35 particles with the Riesz repulsion 1/r⁶ in a periodic 2D cell

35 identical classical particles lie in a periodic cell of area 35, which is a 1 : 3 rectangle. They and their images interact by v(r) = 1/r⁶. Enclose e₀, the least value of the energy per particle e.

Bounds, including those on the frustration, are rounded outwards (lower ones down, upper ones up). Gaps come from the printed bounds.

The edges are 3.416, 10.247, and the wave exp(2πik·x) with indices (n₁ n₂) has k² = q/105, where q = 9n₁² + n₂². Take Ewald's split v = s + w with s = ∫ exp(−τr²) τ² dτ/Γ(3) over τ > π, and let a hat denote the Fourier transform. Then e = b + ½ Σ s(r) + ½ Σ m ŵ(k). The first sum is over a particle's partners and images, averaged over particles, and the second over k ≠ 0, with m = |Σ exp(2πik·x)|²/1225. The constant is b = [ŵ(0) − w(0)]/2 = 1.2919. Both sums are nonnegative, so e₀ ≥ 1.291.

A Bravais lattice fits if its reciprocal basis has integer indices with determinant ±35. The best found are:
basis | q | first three r (partners) | ½ Σ s | ½ Σ m ŵ | e, at most
(3 −5) (1 10) | 106, 109 | 1.005 (2), 1.019 (2), 1.269 (2) | 0.733 | 0.228 | 2.253
(3 4) (2 −9) | 97, 117 | 0.961 (2), 1.056 (2), 1.302 (2) | 0.8188 | 0.2425 | 2.354
(1 9) (4 1) | 90, 145 | 0.926 (2), 1.175 (4), 1.759 (4) | 0.9332 | 0.2582 | 2.484
(3 −2) (1 11) | 85, 130 | 0.9 (2), 1.113 (2), 1.397 (2) | 1.150 | 0.294 | 2.736
The best of 304 numerical descents is lower by 0.070. A particle's nearest partners average 4.17 at 0.97–1.08, 1.03 at 1.10–1.15, 0.11 at 1.17, 0.11 at 1.19, 0.11 at 1.21 and 0.11 at 1.23, and its verified energy gives e₀ ≤ 2.183.

Following Delsarte and Yudin, move a function g(x) = Σ g_k cos(2πk·x)/35 from the first sum to the second. Both stay nonnegative if g lies below s summed over images and g_k ≥ −ŵ(k), and the bound rises by [g₀ − g(0)]/2. Linear programs find g, and Taylor bounds on boxes prove the inequality. Gaps are relative to the 0.891 between b and the upper bound. Unused waves have g_k = 0, so their ½ Σ m ŵ is dropped, which is listed for the best trial on the same scale. The relaxed (dual) optimum can give an unused wave an impossible m ≤ −0.002, and the first with k² < 5.5 is named.
q up to | waves | lower bound | gap | dropped | violated | seconds
34 | 32 | 1.371 | 91% | 24% | m(0 6) = −0.80 | 0.2
64 | 68 | 1.721 | 52% | 24% | m(2 6) = −0.44 | 0.3
117 | 126 | 1.933 | 28% | 4.1% | m(4 1) = −0.061 | 0.5
234 | 252 | 2.084 | 11% | under 0.1% | m(5 4) = −0.16 | 0.9
349 | 372 | 2.102 | 9.1% | under 0.1% | m(2 18) = −0.14 | 0.9
529 | 556 | 2.103 | 9.0% | under 0.1% | m(1 23) = −0.12 | 1.9
So 2.103 ≤ e₀ ≤ 2.183.

Some waves of the best certificate, with m averaged over those related by symmetry (uncertified; 0 means zero within the solvers' tolerance):
indices | number | q | k | ŵ | ŵ + g_k | m, relaxed | m, trial
(0 1) | 2 | 1 | 0.098 | 7.32 | 12.2 | 0 | 1×10⁻⁵
(0 2) | 2 | 4 | 0.195 | 6.24 | 10.7 | 0 | 2×10⁻⁶
(0 3) | 2 | 9 | 0.293 | 4.88 | 8.61 | 0 | 3×10⁻⁹
(1 2) | 4 | 13 | 0.352 | 4.06 | 7.27 | 0 | 0.00041
(1 9) | 4 | 90 | 0.926 | 0.200 | 0.101 | 0 | 0.028
(3 3) | 4 | 90 | 0.926 | 0.200 | 0.046 | 0 | 0.00059
(3 4) | 4 | 97 | 0.961 | 0.156 | 0.016 | 0 | 0.0057
(0 10) | 2 | 100 | 0.976 | 0.140 | 0.070 | 0 | 0.011
(2 8) | 4 | 100 | 0.976 | 0.140 | 0.031 | 0 | 0.0010
(3 5) | 4 | 106 | 1.005 | 0.113 | 0 | 0.17 | 0.072
(1 10) | 4 | 109 | 1.019 | 0.102 | 0.00091 | 0 | 0.054
(2 9) | 4 | 117 | 1.056 | 0.0766 | 0 | 0.21 | 0.0024
(3 6) | 4 | 117 | 1.056 | 0.0766 | 0 | 0.53 | 0.78
(0 11) | 2 | 121 | 1.073 | 0.0666 | 0 | 0.39 | 0.20
(1 11) | 4 | 130 | 1.113 | 0.0487 | 0 | 0.072 | 0.015
(3 7) | 4 | 130 | 1.113 | 0.0487 | 0.0089 | 0 | 0.0053
(2 10) | 4 | 136 | 1.138 | 0.0395 | 0.013 | 0 | 0.00059
(0 12) | 2 | 144 | 1.171 | 0.0300 | 0 | 0.31 | 0.54
(4 0) | 2 | 144 | 1.171 | 0.0300 | 0 | 0.19 | 2×10⁻⁵
(3 8) | 4 | 145 | 1.175 | 0.0290 | 0.024 | 0 | 0.0003
(4 1) | 4 | 145 | 1.175 | 0.0290 | 0 | 0.042 | 0.0002
Over all waves, and from unrounded values, the trial's ½ Σ (ŵ + g_k) m is 53% of the gap, with 7% from (1 2), and its pairs' s − g is the rest.

The infinite triangular crystal has e = 2.071. This cell provably frustrates it, by between 0.032 and 0.12 per particle.